Density-matrix bounds for HCP⁻ as the C–H bond stretches, (7e, 7o)

The model geometry is Cs, with these bond lengths in Å: C–P 1.64; C–H 1.12. Angle: H–C–P 126°. From there C–H is set to r = 1, 1.12, 1.3, 1.6, 1.9, 2.2 and 2.8 Å, the pieces moving rigidly. At each point H is the Coulomb Hamiltonian of 7 electrons in the 7 natural orbitals of a ²A′ CASSCF/cc-pVDZ solution, with 8 inner orbitals (6 a′, 2 a″) kept full. This finite model is defined by its integrals in double precision, and its lower bounds say nothing about the continuum.

Orbitals at 1.12 Å (Cs labels; main atomic weights):
1 (a′): σ(C–P); C 2s 54%, P 3p 37%
2 (a′): in-plane π(C–P); C 2p 55%, P 3p 27%
3 (a′): σ(C–P, C–H); C 2p 51%, H 1s 23%
4 (a′): in-plane π*(C–P); P 3p 63%, C 2p 24%
5 (a′): σ*(C–H); H 1s 49%, C 2p 38%
6 (a′): σ*(C–P); P 3p 39%, C 2p 22%, C 2s 19%
7 (a″): π*(C–P); C 2p 55%, P 3p 30%, non-valence 15%

E(r) is H's lowest doublet eigenvalue, in millihartree (mEh) from −379.073 hartree. The correlation energy will mean its depth below Φ, the high-spin determinant of these orbitals with most weight in that state. How do the lower bounds hold up along this path, and what do they prove about its shape?

Energy bounds are rounded outwards (lower ones down, upper ones up). The gaps and percentages that follow come from the printed numbers.

⟨H⟩ is linear in the one- and two-electron density matrices (the moments), so its minimum under conditions that every state obeys is a lower bound, here certified in interval arithmetic. The minimizing moments are called the optimum. With annihilators a, occupations n = a†a and their total N, ⟨B†B⟩ ≥ 0 for any linear combination B of monomials aa (D), a†a† (Q) or a†a (G). For aaa (T1) or a†aa (T2), the three-electron terms cancel in ⟨B†B + BB†⟩ ≥ 0. With S_z = S = 1/2, the sum rules are ⟨X(N↑ − 4)⟩ = ⟨X(N↓ − 3)⟩ = ⟨XS₊⟩ = 0 for X = 1 or a†a.

Full CI gives the trial state Ψ (²A′), which is numerically exact, so the gaps below are the lower bounds' own slack.
r | natural occupations | weight of Φ | correlation energy | E ≤
1 Å | 1.99 1.98 1.98 1.01 0.02 0.02 0.01 | 0.97 | 43.6 | −36.469
1.12 Å | 1.98 1.98 1.98 1.00 0.02 0.02 0.01 | 0.97 | 47.5 | −47.895
1.3 Å | 1.98 1.97 1.96 1.00 0.04 0.02 0.01 | 0.96 | 55.1 | −39.183
1.6 Å | 1.98 1.96 1.93 1.01 0.08 0.02 0.02 | 0.92 | 72.8 | −13.927
1.9 Å | 1.98 1.96 1.92 1.00 0.09 0.03 0.02 | 0.91 | 73.9 | −3.564
2.2 Å | 1.98 1.96 1.92 1.00 0.08 0.03 0.02 | 0.93 | 67.7 | −2.668
2.8 Å | 1.98 1.97 1.93 1.00 0.08 0.03 0.02 | 0.94 | 65.7 | −4.006

Lower bounds, with each gap as a share of the correlation energy:
r | DQ | DQG | DQG+T1 | DQG+T1+T2
1 Å | −159.4 (282%) | −41.85 (12%) | −37.890 (3.3%) | −36.548 (0.18%)
1.12 Å | −184.6 (288%) | −53.83 (12%) | −49.539 (3.5%) | −47.996 (0.21%)
1.3 Å | −199.9 (292%) | −46.00 (12%) | −41.28 (3.8%) | −39.331 (0.27%)
1.6 Å | −216 (278%) | −22.60 (12%) | −16.98 (4.2%) | −14.172 (0.34%)
1.9 Å | −229 (305%) | −12.57 (12%) | −6.82 (4.4%) | −3.840 (0.37%)
2.2 Å | −240 (351%) | −10.28 (11%) | −5.46 (4.1%) | −2.911 (0.36%)
2.8 Å | −256 (384%) | −9.84 (8.9%) | −6.19 (3.3%) | −4.196 (0.29%)
mean seconds | 0.4 | 0.6 | 1.2 | 9.2

Next is the DQG optimum, uncertified. An eigenvalue is the least value of a condition's mean square over B with coefficients of norm 1 (– if above −10⁻⁵).
r | DQG gap | largest difference from Ψ's occupations | T1 eigenvalue | T2 eigenvalue | gap closed by T1
1 Å | 5.381 | 0.0067 | −0.0042 | −0.0072 | 74%
1.12 Å | 5.935 | 0.0083 | −0.0049 | −0.0083 | 72%
1.3 Å | 6.817 | 0.010 | −0.0057 | −0.010 | 69%
1.6 Å | 8.673 | 0.013 | −0.0083 | −0.013 | 65%
1.9 Å | 9.006 | 0.015 | −0.0094 | −0.016 | 64%
2.2 Å | 7.612 | 0.017 | −0.0082 | −0.014 | 63%
2.8 Å | 5.834 | 0.013 | −0.0070 | −0.010 | 63%

At 1.12 Å, Ψ has the leading weights |2221000⟩ 0.967, |2112010⟩ 0.0031, |2111200⟩ 0.0027 (digits are occupations of that point's natural orbitals, in order). The DQG optimum violates T2, for example on orbitals 1 [σ(C–P)], 3 [σ(C–P, C–H)], 4 [in-plane π*(C–P)] and 6 [σ*(C–P)]. Take B₁ = a†₆↓a₆↑a₁↑, B₂ = a†₁↓a₃↑a₁↑ and B₃ = a†₁↓a₄↑a₁↑ (braces are anticommutators).
rounded mean of | Ψ | DQG
{B₁†, B₁} = n₁↑n₆↑(1−n₆↓) + (1−n₁↑)(1−n₆↑)n₆↓ = n₆↓ + n₁↑n₆↑ − n₁↑n₆↓ − n₆↑n₆↓ | 0.0047 | 0.0045
{B₂†, B₂} = n₁↑(1−n₁↓)n₃↑ + (1−n₁↑)n₁↓(1−n₃↑) | 0.0042 | 0.0012
{B₃†, B₃} = n₁↑(1−n₁↓)n₄↑ + (1−n₁↑)n₁↓(1−n₄↑) | 0.0047 | 0.0012
{B₁†, B₂} = [n₁↑ + (1−n₁↑)]a†₁↓a†₆↑a₆↓a₃↑ = a†₁↓a†₆↑a₆↓a₃↑ | −0.0022 | −0.0025
{B₁†, B₃} = [n₁↑ + (1−n₁↑)]a†₁↓a†₆↑a₆↓a₄↑ = a†₁↓a†₆↑a₆↓a₄↑ | 0.0010 | 0.0007
{B₂†, B₃} = [n₁↑(1−n₁↓) − (1−n₁↑)n₁↓]a†₃↑a₄↑ = (n₁↑ − n₁↓)a†₃↑a₄↑ | 0.0011 | 0.0015
For B = B₁ + B₂ − B₃, the last column gives ⟨B†B + BB†⟩ = 0.0045 + 0.0012 + 0.0012 − 2×0.0025 − 2×0.0007 − 2×0.0015 = −0.0025, against 0.0050 in Ψ. Alone, this 3×3 block gives E ≥ −53.80, closing 0.5% of the gap.

That optimum also violates T1, for example on orbitals 2 [in-plane π(C–P)], 3 [σ(C–P, C–H)], 4 [in-plane π*(C–P)], 5 [σ*(C–H)] and 6 [σ*(C–P)]. Take B₁ = a₆↓a₅↓a₄↓ and B₂ = a₅↓a₃↓a₂↓.
rounded mean of | Ψ | DQG
{B₁†, B₁} = n₄↓n₅↓n₆↓ + (1−n₄↓)(1−n₅↓)(1−n₆↓) = 1 − n₄↓ − n₅↓ − n₆↓ + n₄↓n₅↓ + n₄↓n₆↓ + n₅↓n₆↓ | 0.9739 | 0.9725
{B₂†, B₂} = n₂↓n₃↓n₅↓ + (1−n₂↓)(1−n₃↓)(1−n₅↓) | 0.0016 | 0.0006
{B₁†, B₂} = −[n₅↓ + (1−n₅↓)]a†₄↓a†₆↓a₃↓a₂↓ = −a†₄↓a†₆↓a₃↓a₂↓ | 0.0296 | 0.0401
In the last column the cross term's size exceeds the Cauchy–Schwarz limit √(0.9725×0.0006) = 0.0242. For B = B₁ − 17B₂, ⟨B†B + BB†⟩ = 0.9725 + 289×0.0006 − 34×0.0401 = −0.2175, against 0.4299 in Ψ. Alone, this 2×2 block gives E ≥ −53.81, closing 0.3% of the gap.

At 1.9 Å, where the DQG gap is largest in mEh, Ψ has the leading weights |2221000⟩ 0.914, |2211100⟩ 0.020, |2201200⟩ 0.018. The DQG optimum violates T2, for example on orbitals 6 [σ*(C–P)] and 7 [π*(C–P)]. For B = a†₇↑a₇↓a₆↑, {B†, B} = n₆↑(1−n₇↑)n₇↓ + (1−n₆↑)n₇↑(1−n₇↓) = n₇↑ − n₆↑n₇↑ + n₆↑n₇↓ − n₇↑n₇↓ has the rounded mean 0.000 in Ψ, but −0.003 in that optimum. Alone, this inequality gives E ≥ −12.51, closing 0.7% of the gap.

That optimum also violates T1, for example on orbitals 2 [σ(C–P, C–H)], 4 [σ*(C–H)] and 7 [π*(C–P)]. For B = a₇↑a₄↑a₂↑, {B†, B} = n₂↑n₄↑n₇↑ + (1−n₂↑)(1−n₄↑)(1−n₇↑) = 1 − n₂↑ − n₄↑ − n₇↑ + n₂↑n₄↑ + n₂↑n₇↑ + n₄↑n₇↑ has the mean 0.002 in Ψ, but −0.002 in that optimum. Alone, this inequality gains next to nothing.

At 2.8 Å, Ψ has the leading weights |2221000⟩ 0.936, |2201200⟩ 0.028, |2021002⟩ 0.0074. The DQG optimum violates T1, for example on orbitals 1 [σ(C–P)], 2 [on C], 5 [in-plane π*(C–P)] and 7 [π*(C–P)]. Take B₁ = a₇↓a₅↑a₁↑ and B₂ = a₇↓a₅↑a₂↑.
rounded mean of | Ψ | DQG
{B₁†, B₁} = n₁↑n₅↑n₇↓ + (1−n₁↑)(1−n₅↑)(1−n₇↓) = 1 − n₁↑ − n₅↑ − n₇↓ + n₁↑n₅↑ + n₁↑n₇↓ + n₅↑n₇↓ | 0.0056 | 0.0040
{B₂†, B₂} = n₂↑n₅↑n₇↓ + (1−n₂↑)(1−n₅↑)(1−n₇↓) | 0.0039 | 0.0028
{B₁†, B₂} = [n₅↑n₇↓ − (1−n₅↑)(1−n₇↓)]a†₁↑a₂↑ = −(1 − n₅↑ − n₇↓)a†₁↑a₂↑ | 0.0045 | 0.0071
In the last column the cross term's size exceeds the Cauchy–Schwarz limit √(0.0040×0.0028) = 0.0033. For B = B₁ − B₂, ⟨B†B + BB†⟩ = 0.0040 + 0.0028 − 2×0.0071 = −0.0074, against 0.0005 in Ψ. Alone, this 2×2 block, the better of two tried, gives E ≥ −9.81, closing 0.5% of the gap.

One point's lower bound and another's upper bound enclose E(2.8 Å) − E(1.12 Å), which the trial energies put at 43.889.
conditions | at least | at most | width over that
DQG | −9.84 − (−47.895) = 38.055 | −4.006 − (−53.83) = 49.824 | 27%
DQG+T1 | −6.19 − (−47.895) = 41.705 | −4.006 − (−49.539) = 45.533 | 8.7%
DQG+T1+T2 | −4.196 − (−47.895) = 43.699 | −4.006 − (−47.996) = 43.99 | 0.66%
DQG proves that 1.12 Å is the lowest of these points in this orbital space, whereas DQ cannot rule out 1 Å, 1.3 Å, 1.6 Å, 1.9 Å, 2.2 Å or 2.8 Å.